A one-dimensional mixture of four Bose gases and one Fermi gas with contact repulsion

Spinless particles fill an infinite line, with ħ = 1, total density 1 and pair potentials λc δ(x − x′). We bound the ground-state energy per particle, E, at λ = 0.05, 0.1, 1 and 10.

Species | Density | Mass | c with A | c with B | c with C | c with D | c with E
A (boson) | 0.1 | 1 | 2 | 2 | 2 | 2 | 1
B (boson) | 0.1 | 2 | 2 | 8 | 5 | 2 | 0
C (boson) | 0.3 | 2 | 2 | 5 | 5 | 1 | 0
D (boson) | 0.3 | 1.25 | 2 | 2 | 1 | 2 | 1
E (fermion) | 0.2 | 2 | 1 | 0 | 0 | 1 | –

Bounds on E and e(γ) are rounded outwards (lower ones down, upper ones up). Gaps come from the printed numbers.

A Lieb–Liniger gas of density n, inverse mass μ and coupling g has the energy density μn³e(γ)/2, with γ = g/(μn). Here e rises from γ at weak coupling to π²/3, and is enclosed from its integral equation, at the unrounded γ. The lowest state of any symmetry is bosonic, so this is a lower bound for any set of species that share μ and g. Split H into such pieces, where the μ's of those that hold a species add to at most its 1/mass, and the g's of those that hold a pair to at most its λc. The pieces' energies add to a lower bound. Like fermions never meet, so their coupling counts as ∞.

λ | Piece | n | μ | g | γ | e(γ) ≥ | Energy
0.05 | ABCD | 0.8 | 0.18 | 0.05 | 0.347 | 0.2681 | 0.01235
0.05 | ADE | 0.6 | 0.1 | 0.05 | 0.833 | 0.5547 | 0.00599
0.05 | BC | 0.4 | 0.317 | 0.2 | 1.58 | 0.8933 | 0.00906
0.05 | B | 0.1 | 0.003 | 0.15 | 500 | 3.263 | 5×10⁻⁶
0.05 | E | 0.2 | 0.4 | ∞ | ∞ | 3.289 | 0.00526
So E ≥ 0.0326. Unused coupling: AB 0.05, AC 0.05, BD 0.05.
0.1 | ABCD | 0.8 | 0.2 | 0.1 | 0.625 | 0.4402 | 0.02254
0.1 | ADE | 0.6 | 0.2 | 0.1 | 0.833 | 0.5547 | 0.01198
0.1 | BC | 0.4 | 0.3 | 0.4 | 3.33 | 1.435 | 0.01378
0.1 | E | 0.2 | 0.3 | ∞ | ∞ | 3.289 | 0.00395
So E ≥ 0.0522. Unused coupling: AB 0.1, AC 0.1, BB 0.3, BD 0.1.
1 | ABCD | 0.8 | 0.38 | 1 | 3.29 | 1.425 | 0.1386
1 | ADE | 0.6 | 0.418 | 1 | 3.99 | 1.581 | 0.0714
1 | BC | 0.4 | 0.118 | 4 | 84.7 | 3.140 | 0.0119
1 | B | 0.1 | 0.002 | 3 | 15000 | 3.288 | 3×10⁻⁶
1 | E | 0.2 | 0.082 | ∞ | ∞ | 3.289 | 0.0011
So E ≥ 0.223. Unused coupling: AB 1, AC 1, BD 1.
10 | ABCD | 0.8 | 0.5 | 10 | 25.0 | 2.823 | 0.3613
10 | ADE | 0.6 | 0.3 | 8.7 | 48.3 | 3.034 | 0.0983
10 | AE | 0.3 | 0.2 | 1.3 | 21.7 | 2.761 | 0.0075
So E ≥ 0.467. Unused coupling: AB 10, AC 10, AD 1.3, BB 70, BC 40, BD 10, CC 40, DD 1.3, DE 1.3.

From above, a group of species shares one Lieb–Liniger wavefunction, with μ averaged over its particles and g over its pairs. Groups that overlap are independent, and add the mean field λc n n′ for each two of their species. Separate domains divide the line; n is then the density inside one, and its energy is weighted by its share.

λ | Group | Domain (share) | n | μ | g | γ | e(γ) ≤ | Energy
0.05 | AD | 1 (1) | 0.4 | 0.85 | 0.1 | 0.294 | 0.2321 | 0.00631
0.05 | BC | 1 (1) | 0.4 | 0.5 | 0.259375 | 1.30 | 0.7766 | 0.01243
0.05 | E | 1 (1) | 0.2 | 0.5 | ∞ | ∞ | 3.290 | 0.00658
Mean field adds 0.01550, so E ≤ 0.0409.
0.1 | AD | 1 (1) | 0.4 | 0.85 | 0.2 | 0.588 | 0.4190 | 0.01140
0.1 | BC | 1 (1) | 0.4 | 0.5 | 0.51875 | 2.59 | 1.240 | 0.01984
0.1 | E | 1 (1) | 0.2 | 0.5 | ∞ | ∞ | 3.290 | 0.00658
Mean field adds 0.03100, so E ≤ 0.0689.
1 | A | 1 (0.11) | 10/11 | 1 | 2 | 2.20 | 1.118 | 0.0462
1 | BC | 2 (0.55) | 8/11 | 0.5 | 83/16 | 14.3 | 2.543 | 0.1345
1 | E | 2 (0.55) | 4/11 | 0.5 | ∞ | ∞ | 3.290 | 0.0218
1 | D | 3 (0.34) | 15/17 | 0.8 | 2 | 2.83 | 1.308 | 0.1222
So E ≤ 0.325.
10 | A | 1 (0.14) | 5/7 | 1 | 20 | 28.0 | 2.869 | 0.0732
10 | BC | 2 (0.48) | 5/6 | 0.5 | 51.875 | 125 | 3.187 | 0.2213
10 | E | 2 (0.48) | 5/12 | 0.5 | ∞ | ∞ | 3.290 | 0.0286
10 | D | 3 (0.38) | 15/19 | 0.8 | 20 | 31.7 | 2.913 | 0.2179
So E ≤ 0.541.

Method | λ = 0.05 | λ = 0.1 | λ = 1 | λ = 10
E ≥, pieces of one species (0.05 s per λ) | 0.0170 | 0.0234 | 0.052 | 0.064
E ≥, pieces of up to two species (0.1 s) | 0.0262 | 0.0398 | 0.133 | 0.231
E ≥, pieces of up to three species (0.2 s) | 0.0311 | 0.0492 | 0.195 | 0.356
E ≥, pieces of up to four species (0.2 s) | 0.0326 | 0.0522 | 0.223 | 0.467
E ≥, pieces of up to five species (0.2 s) | 0.0326 | 0.0522 | 0.223 | 0.467
E ≤, all independent | 0.0431 | 0.0755 | 0.573 | 5.265
E ≤, one group | 1.0528 | 1.0528 | 1.053 | 1.053
E ≤, all apart | 0.1156 | 0.1767 | 0.580 | 0.949
E ≤, best grouping | 0.0409 | 0.0689 | 0.325 | 0.541
best gap/upper bound | 20% | 24% | 31% | 14%